A lower bound worked in full for HNOH⁺, (4e, 4o)

The model geometry is planar Cs, with these bond lengths in Å: N–O 1.21; N–H1 1.05; O–H2 1.00. Angles: H1–N–O 106°, H2–O–N 111°. Dihedral: H1–N–O–H2 180°. H is the Coulomb Hamiltonian of 4 electrons in the 4 natural orbitals of a ¹A′ CASSCF/STO-3G solution, with 6 inner orbitals (6 a′) kept full.

Orbitals (Cs labels; main atomic weights):
1 (a′): σ(O–H2); O 2p 66%, H2 1s 27%
2 (a″): π(N–O); O 2p 65%, N 2p 35%
3 (a″): π*(N–O); N 2p 65%, O 2p 35%
4 (a′): σ*(O–H2); H2 1s 70%, O 2p 23%

With E_pq = Σ_σ a†_pσ a_qσ, and leaving out the constant energy of the nuclei and inner orbitals, H = Σ h_pq E_pq + ½ Σ (pq|rs)(E_pq E_rs − δ_qr E_ps). The integrals below, rounded to whole millihartrees (mEh), define this finite model, whose lower bounds say nothing about the continuum. Those not related to them by permutation symmetry are zero.
h₁₁ = −3052, h₂₂ = −2686, h₃₃ = −2115, h₄₄ = −1931, h₁₄ = −348, h₂₃ = −425
(11|11) = 767, (22|22) = 635, (33|33) = 621, (44|44) = 695, (11|22) = 557, (11|33) = 473, (11|44) = 675, (22|33) = 589, (22|44) = 466, (33|44) = 399
(12|12) = 27, (13|13) = 18, (14|14) = 171, (23|23) = 205, (24|24) = 15, (34|34) = 10
(11|14) = 90, (11|23) = 161, (12|13) = 20, (12|24) = 17, (12|34) = 15, (13|24) = 14, (13|34) = 12, (14|22) = 133, (14|23) = 67, (14|33) = 101, (14|44) = −16, (22|23) = 88, (23|33) = −28, (23|44) = 128, (24|34) = 12

Enclose its lowest singlet energy E by a trial state and a certificate short enough to check.

Energy bounds are rounded outwards (lower ones down, upper ones up), and floors on eigenvalues and the certificate's constant are rounded down. Gaps come from the printed energies.

The determinant Φ with occupations |2200⟩ has E₀ = 2h₁₁ + 2h₂₂ + (11|11) + (22|22) + 4(11|22) − 2(12|12) = −7900. These orthogonal functions have its spin:
E₃₂²Φ/2, with coupling to Φ (23|23) = 205, lies −2h₂₂ + 2h₃₃ − (22|22) + (33|33) − 4(11|22) + 4(11|33) + 2(12|12) − 2(13|13) = 810 above it
E₄₁²Φ/2, with coupling to Φ (14|14) = 171, lies −2h₁₁ + 2h₄₄ − (11|11) + (44|44) − 4(11|22) + 4(22|44) + 2(12|12) − 2(24|24) = 1830 above it
E₃₂E₄₁Φ, with squared norm 4 and coupling to Φ −2(13|24) + 4(14|23) = 240
E₃₁²E₄₂²Φ/4, with coupling to Φ 0
On Φ and these, H − E₀ has the lower triangle [0; 205, 810; 171, 0, 1830; 240, 238, 238, 6464; 0, 171, 205, 240, 2700]. The coefficients 1, −0.23, −0.09, −0.03, 0.02 give E ≤ −7900 − 72.94/1.065 ≤ −7968.48. Full CI, which is numerically exact, gives E ≤ −7970.361, so the correlation energy E₀ − E is 70.361 mEh.

On 4 electrons, H is a sum over pairs of K = (h + h′)/3 + v, where h and h′ act on the pair's two electrons and v is their repulsion. A singlet has on average 3 singlet and 3 triplet pairs. Each costs at least K's lowest eigenvalue for its spin (the D condition). The normalized pair 11 has 2×(−3052)/3 + 767 = −1267.7, and 12 has (−3052 − 2686)/3 + 557 ± 27. Here are K's blocks, as rounded lower triangles, each with a floor on its eigenvalues that was proved by exact elimination.
Singlet 11, 14, 22, 23, 33, 44: [−1267.7; −36.8, −815.0; 27.0, 24.0, −1155.7; 28.3, 29.0, −75.9, −806.3; 18.0, 17.0, 205.0, −239.9, −789.0; 171.0, −186.7, 15.0, 17.0, 10.0, −592.3] ≥ −1314.5
Singlet 12, 13, 24, 34: [−1328.7; 39.3, −1231.3; 34.0, 82.0, −1058.0; 81.0, −3.0, −1.7, −939.7] ≥ −1357.4
Triplet 12, 13, 24, 34: [−1382.7; −0.7, −1267.3; 0, −52.0, −1088.0; −53.0, 27.0, −25.7, −959.7] ≥ −1389.4
Triplet 14, 23: [−1157.0; 1.0, −1216.3] ≥ −1216.4
So E ≥ −3×1357.4 − 3×1389.4 = −8240.4, a gap of 384% of the correlation energy.

Holes give the Q condition. The full shell has the Fock elements F₁₁ = −3052 + 767 + 2×557 − 27 + 2×473 − 18 + 2×675 − 171 = 909, F₂₂ = −2686 + 635 + 2×557 − 27 + 2×589 − 205 + 2×466 − 15 = 926, F₃₃ = −2115 + 621 + 2×473 − 18 + 2×589 − 205 + 2×399 − 10 = 1195, F₄₄ = −1931 + 695 + 2×675 − 171 + 2×466 − 15 + 2×399 − 10 = 1648, F₁₄ = 165 and F₂₃ = 181, and the energy tr(h + F) = −5106. Its 4 holes have −F for h and the same repulsion, and form 3 singlet and 3 triplet pairs.
Singlet 11, 14, 22, 23, 33, 44: [161.0; 49.5, −6.3; 27.0, 24.0, 17.7; 28.3, 29.0, 39.1, 87.0; 18.0, 17.0, 205.0, −124.9, −175.7; 171.0, −100.4, 15.0, 17.0, 10.0, −403.7] ≥ −478.1
Singlet 12, 13, 24, 34: [−27.7; 120.7, −210.3; 95.0, 82.0, −377.0; 81.0, 58.0, 79.7, −538.7] ≥ −575.5
Triplet 12, 13, 24, 34: [−81.7; 80.7, −246.3; −61.0, −52.0, −407.0; −53.0, −34.0, 55.7, −558.7] ≥ −579.6
Triplet 14, 23: [−348.3; 1.0, −323.0] ≥ −348.4
So E ≥ −5106 − 3×575.5 − 3×579.6 = −8571.3, a gap of 854%.

Subtracting squares first does better. Let γ_pq = ⟨E_pq⟩ and Γ_pq,rs = Σ_στ ⟨a†_pσ a†_qτ a_sτ a_rσ⟩ = Γ_qp,sr = Γ_rs,pq in a real state, so that ⟨H⟩ = Σ h_pq γ_pq + ½ Σ (pr|qs) Γ_pq,rs. ‖B‖² is ⟨B†B⟩ summed over any spin components, and P†_pq = a†_p↑a†_q↓ + a†_q↑a†_p↓ (one term if p = q).
s₁ = ‖P†₂₂ + 0.25P†₃₃ + 0.2P†₁₁‖² = 1.1025 − 0.04γ₁₁ − γ₂₂ − 0.0625γ₃₃ + 0.02Γ₁₁,₁₁ + 0.5Γ₂₂,₂₂ + 0.03125Γ₃₃,₃₃ + 0.2Γ₁₁,₂₂ + 0.05Γ₁₁,₃₃ + 0.25Γ₂₂,₃₃
s₂ = ‖E₁₄ + 0.25E₂₃ + 0.14E₄₁ + 0.13E₃₂‖² = 0.0196γ₁₁ + 0.0169γ₂₂ + 0.0625γ₃₃ + γ₄₄ + 1.0196Γ₁₄,₄₁ + 0.0794Γ₂₃,₃₂ + 0.28Γ₁₁,₄₄ + 0.33Γ₁₂,₄₃ + 0.5364Γ₁₃,₄₂ + 0.065Γ₂₂,₃₃
s₃ = ‖P†₂₂ + 0.53P†₁₄ + 0.24P†₃₃‖² = 1.6194 − 0.2809γ₁₁ − γ₂₂ − 0.0576γ₃₃ − 0.2809γ₄₄ + 0.2809Γ₁₄,₁₄ + 0.2809Γ₁₄,₄₁ + 0.5Γ₂₂,₂₂ + 0.0288Γ₃₃,₃₃ + 1.06Γ₁₄,₂₂ + 0.2544Γ₁₄,₃₃ + 0.24Γ₂₂,₃₃
s₄ = ‖P†₂₂ − 0.34P†₂₃ + 0.25P†₃₃‖² = 1.2937 − 1.1156γ₂₂ − 0.1781γ₃₃ + 0.85γ₂₃ + 0.5Γ₂₂,₂₂ + 0.1156Γ₂₃,₂₃ + 0.1156Γ₂₃,₃₂ + 0.03125Γ₃₃,₃₃ − 0.68Γ₂₂,₂₃ + 0.25Γ₂₂,₃₃ − 0.17Γ₂₃,₃₃
s₅ = ‖E₁₂ + 0.87E₁₃ + 0.5E₄₃‖² = γ₂₂ + 1.0069γ₃₃ + 1.74γ₂₃ + Γ₁₂,₂₁ + 0.7569Γ₁₃,₃₁ + 0.25Γ₃₄,₄₃ + 1.74Γ₁₂,₃₁ + Γ₁₃,₂₄ + 0.87Γ₁₃,₃₄
s₆ = ‖P†₁₁ − 0.38P†₁₄ + 0.13P†₄₄‖² = 1.3057 − 1.1444γ₁₁ − 0.1613γ₄₄ + 0.8588γ₁₄ + 0.5Γ₁₁,₁₁ + 0.1444Γ₁₄,₁₄ + 0.1444Γ₁₄,₄₁ + 0.00845Γ₄₄,₄₄ − 0.76Γ₁₁,₁₄ + 0.13Γ₁₁,₄₄ − 0.0988Γ₁₄,₄₄
s₇ = ‖E₁₃ − 0.91E₁₂ + 0.07E₄₃‖² = 0.8281γ₂₂ + 1.0049γ₃₃ − 1.82γ₂₃ + 0.8281Γ₁₂,₂₁ + Γ₁₃,₃₁ + 0.0049Γ₃₄,₄₃ − 1.82Γ₁₂,₃₁ − 0.1274Γ₁₃,₂₄ + 0.14Γ₁₃,₃₄
s₈ = ‖P†₁₁ + 0.21P†₂₃ + 0.12P†₄₄‖² = 1.1026 − γ₁₁ − 0.0441γ₂₂ − 0.0441γ₃₃ − 0.0144γ₄₄ + 0.5Γ₁₁,₁₁ + 0.0441Γ₂₃,₂₃ + 0.0441Γ₂₃,₃₂ + 0.0072Γ₄₄,₄₄ + 0.42Γ₁₁,₂₃ + 0.12Γ₁₁,₄₄ + 0.0504Γ₂₃,₄₄
s₉ = ‖E₂₄ + 0.45E₂₁‖² = 0.2025γ₁₁ + γ₄₄ + 0.9γ₁₄ + 0.2025Γ₁₂,₂₁ + Γ₂₄,₄₂ + 0.9Γ₁₂,₂₄
s₁₀ = ‖E₂₃ − 0.29E₁₄ + 0.22E₃₂ + 0.03E₄₁‖² = 0.0009γ₁₁ + 0.0484γ₂₂ + γ₃₃ + 0.0841γ₄₄ + 0.085Γ₁₄,₄₁ + 1.0484Γ₂₃,₃₂ − 0.0174Γ₁₁,₄₄ − 0.0676Γ₁₂,₄₃ − 0.5668Γ₁₃,₄₂ + 0.44Γ₂₂,₃₃

In ⟨H⟩ − 112.4s₁ − 327s₂ − 34s₃ − 109s₄ − 69.6s₅ − 60s₆ − 39.9s₇ − 107s₈ − 28.9s₉ − 35s₁₀, these coefficients change:
constant: −1.1025×112.4 − 1.6194×34 − 1.2937×109 − 1.3057×60 − 1.1026×107 ≥ −516.32
γ₁₁: −3052 + 0.04×112.4 − 0.0196×327 + 0.2809×34 + 1.1444×60 + 107 − 0.2025×28.9 − 0.0009×35 ≈ −2874.58
γ₂₂: −2686 + 112.4 − 0.0169×327 + 34 + 1.1156×109 − 69.6 − 0.8281×39.9 + 0.0441×107 − 0.0484×35 ≈ −2523.14
γ₃₃: −2115 + 0.0625×112.4 − 0.0625×327 + 0.0576×34 + 0.1781×109 − 1.0069×69.6 − 1.0049×39.9 + 0.0441×107 − 35 ≈ −2247.5
γ₄₄: −1931 − 327 + 0.2809×34 + 0.1613×60 + 0.0144×107 − 28.9 − 0.0841×35 ≈ −2269.07
γ₁₄: −696 − 0.8588×60 − 0.9×28.9 ≈ −773.54
γ₂₃: −850 − 0.85×109 − 1.74×69.6 + 1.82×39.9 ≈ −991.14
Γ₁₁,₁₁: 383.5 − 0.02×112.4 − 0.5×60 − 0.5×107 ≈ 297.75
Γ₁₂,₂₁: 27 − 69.6 − 0.8281×39.9 − 0.2025×28.9 ≈ −81.49
Γ₁₃,₃₁: 18 − 0.7569×69.6 − 39.9 ≈ −74.58
Γ₁₄,₁₄: 675 − 0.2809×34 − 0.1444×60 ≈ 656.79
Γ₁₄,₄₁: 171 − 1.0196×327 − 0.2809×34 − 0.1444×60 − 0.085×35 ≈ −183.6
Γ₂₂,₂₂: 317.5 − 0.5×112.4 − 0.5×34 − 0.5×109 = 189.8
Γ₂₃,₂₃: 589 − 0.1156×109 − 0.0441×107 ≈ 571.68
Γ₂₃,₃₂: 205 − 0.0794×327 − 0.1156×109 − 0.0441×107 − 1.0484×35 ≈ 125.02
Γ₂₄,₄₂: 15 − 28.9 = −13.9
Γ₃₃,₃₃: 310.5 − 0.03125×112.4 − 0.0288×34 − 0.03125×109 ≈ 302.6
Γ₃₄,₄₃: 10 − 0.25×69.6 − 0.0049×39.9 ≈ −7.6
Γ₄₄,₄₄: 347.5 − 0.00845×60 − 0.0072×107 ≈ 346.22
Γ₁₁,₁₄: 180 + 0.76×60 = 225.6
Γ₁₁,₂₂: 27 − 0.2×112.4 = 4.52
Γ₁₁,₂₃: 40 − 0.42×107 = −4.94
Γ₁₁,₃₃: 18 − 0.05×112.4 = 12.38
Γ₁₁,₄₄: 171 − 0.28×327 − 0.13×60 − 0.12×107 + 0.0174×35 ≈ 59.41
Γ₁₂,₂₄: 34 − 0.9×28.9 = 7.99
Γ₁₂,₃₁: 40 − 1.74×69.6 + 1.82×39.9 ≈ −8.49
Γ₁₂,₄₃: 134 − 0.33×327 + 0.0676×35 ≈ 28.46
Γ₁₃,₂₄: 30 − 69.6 + 0.1274×39.9 ≈ −34.52
Γ₁₃,₃₄: 24 − 0.87×69.6 − 0.14×39.9 ≈ −42.14
Γ₁₃,₄₂: 134 − 0.5364×327 + 0.5668×35 ≈ −21.56
Γ₁₄,₂₂: 34 − 1.06×34 = −2.04
Γ₁₄,₃₃: 24 − 0.2544×34 ≈ 15.35
Γ₁₄,₄₄: −32 + 0.0988×60 ≈ −26.07
Γ₂₂,₂₃: 176 + 0.68×109 = 250.12
Γ₂₂,₃₃: 205 − 0.25×112.4 − 0.065×327 − 0.24×34 − 0.25×109 − 0.44×35 ≈ 104.84
Γ₂₃,₃₃: −56 + 0.17×109 = −37.47
Γ₂₃,₄₄: 24 − 0.0504×107 ≈ 18.61
Sharing each, unrounded, among its equal moments gives new integrals, and a new K.
Singlet 11, 14, 22, 23, 33, 44: [−1320.88; −22.80, −1241.37; 4.52, −1.44, −1302.49; −3.49, 29.00, −56.75, −893.51; 12.38, 10.85, 104.84, −260.11, −893.13; 59.41, −200.76, 15.00, 13.16, 10.00, −820.27] ≥ −1328.21
Singlet 12, 13, 24, 34: [−1323.74; −8.43, −1308.94; 8.07, −28.04, −1145.31; 28.23, −48.99, −25.19, −1114.12] ≥ −1328.21
Triplet 12, 13, 24, 34: [−1160.75; 0.05, −1159.78; −0.08, −6.48, −1117.51; −0.23, 6.85, −49.19, −1098.93] ≥ −1160.80
Triplet 14, 23: [−874.17; 1.00, −1143.56] ≥ −1143.57
So E ≥ −516.32 − 3×1328.21 − 3×1160.80 = −7983.35, a gap of 18%, and with the short trial state −7983.35 ≤ E ≤ −7968.48.

What each square buys, with the weights optimized afresh each time:
square | E ≥ with those up to it | E ≥ with all but it
s₁ | −8120.4 | −8036.7
s₂ | −8067.5 | −8050.0
s₃ | −8052.9 | −7996.2
s₄ | −8042.7 | −8023.6
s₅ | −8007.0 | −8042.7
s₆ | −8004.6 | −7993.6
s₇ | −7999.6 | −8004.6
s₈ | −7993.4 | −7996.4
s₉ | −7986.8 | −7988.8
s₁₀ | −7983.2 | −7986.8

A semidefinite program over all squares of aa, a†a† and a†a (DQG) certifies −7972.215 (a gap of 2.6%, in 0.03 s). Adding T1 and T2′, the sums of two squares of cubic operators whose three-electron terms cancel, gives −7970.398 (a gap of 0.053%, in 0.08 s).